Ground-state energy of a 1:2 mixture of parallel dipoles with Z = 1 and 2 in 2 dimensions

Classical parallel dipoles of the species P and Q, with moments Z = 1 and 2, fill a plane in the proportions 1:2. The pair energy is Z_i Z_j/r³. The dipoles are normal to the plane, and there is one per unit area on average. Bound E₀, the infimum of the energy per formula unit PQ₂ over all periodic arrangements, with any cell.

Bounds are rounded outwards (lower ones down, upper ones up). Gaps and other differences come from the printed bounds.

Write 1/r³ = (2/√π) ∫ √τ exp(−τr²) dτ. Each Gaussian is nonnegative and so is its transform, so it contributes at least the larger of 0 and ½[(25/3)π/τ − 9], from the mean density and ΣZ² = 9. They cross at τ = (25/27)π. Integrating gives Onsager's smearing bound, E₀ ≥ (4π/3) × 9 × (25/27)^(3/2) ≥ 33.58.

A crystal with the energy ε per particle at density 1 has ερ^(3/2) at density ρ. Coexisting crystals at equal pressure then have the mean energy ⟨ε^(2/5)⟩^(5/2), so the table gives ε^(2/5). It has the pure crystals and the best compounds tried (overall or for this composition), whose free parameters are tuned within a range.
formula | structure type | if unmixed | change | value, at most
P | triangular | – | – | 1.816362
Q | triangular | – | – | 3.162470
PQ | alternating rows (b/a = 1.49) | 2.489416 | 0.00078 | 2.490192
PQ₂ | double rows (b/a = 4.65) | 2.713767 | 0.00025 | 2.714020
PQ₂ | centred honeycomb | 2.713767 | 0.00092 | 2.714685
PQ₂ | snub square | 2.713767 | 0.017 | 2.730546
P₂Q | centred honeycomb | 2.265065 | −0.0030 | 2.262053
The lowest combination with the right composition is (3/2) Q + (1/2) P₂Q, with E ≤ 36.346. Here P₂Q is p6mm with a = 1.700, Q at (0, 0), P at (1/3, 2/3).

More generally, replace each pair energy by a smooth h_ij(r) that is no larger. If the matrix of Fourier transforms ĥ_ij(k) is positive semidefinite, the sum of h over all pairs and self-pairs is a sum of squares over k, so keeping k = 0 alone gives E₀ ≥ [Σ n_i n_j ĥ_ij(0)/3 − Σ n_i h_ii(0)]/2, where n = 1, 2. A semidefinite program takes h_ij as a Gaussian-smoothed pair energy plus a polynomial in r² times a Gaussian, and interval arithmetic verifies it. Its dual is the relaxed optimum, a set of neighbour shells (uncertified, and counted only above 0.02 neighbours) that no crystal need have. The table has the nearest shell of each kind of pair. Gaps are relative to the size of the upper bound.
method | P around P | Q around P | Q around Q | lower bound | gap | seconds (per Gaussian width)
Gaussians | – | – | – | 33.58 | 7.6% | –
degree 3 | – | 5.65 at 1.03 | 3.97 at 1.17 | 36.121 | 0.62% | 0.4
degree 7 | 3.98 at 1.79 | 5.28 at 1.03 | 3.78 at 1.15 | 36.221 | 0.34% | 0.6
degree 15 | 2.48 at 1.71 | 5.26 at 1.03 | 3.74 at 1.15 | 36.229 | 0.32% | 1.1
degree 25 | 2.5 at 1.72 | 5.26 at 1.03 | 3.74 at 1.15 | 36.229 | 0.32% | 2.0
So 36.229 ≤ E₀ ≤ 36.346. For comparison, Q has 6 Q around Q at 1.16; P₂Q has 3 P around P at 0.98, 3 Q around P at 0.98 and 6 Q around Q at 1.70.

Do the species mix? For one species with Z = 1 at density 1, the same method proves an energy ε of at least 4.4463725 per particle. By scaling, a fully separated state, whatever its crystals, has E ≥ 3[Σ n (Z²ε)^(2/5)/3]^(5/2) ≥ 36.395, and the pure crystals above give E ≤ 36.396. The combination above is lower, so mixing saves between 0.049 and 0.167 per formula unit.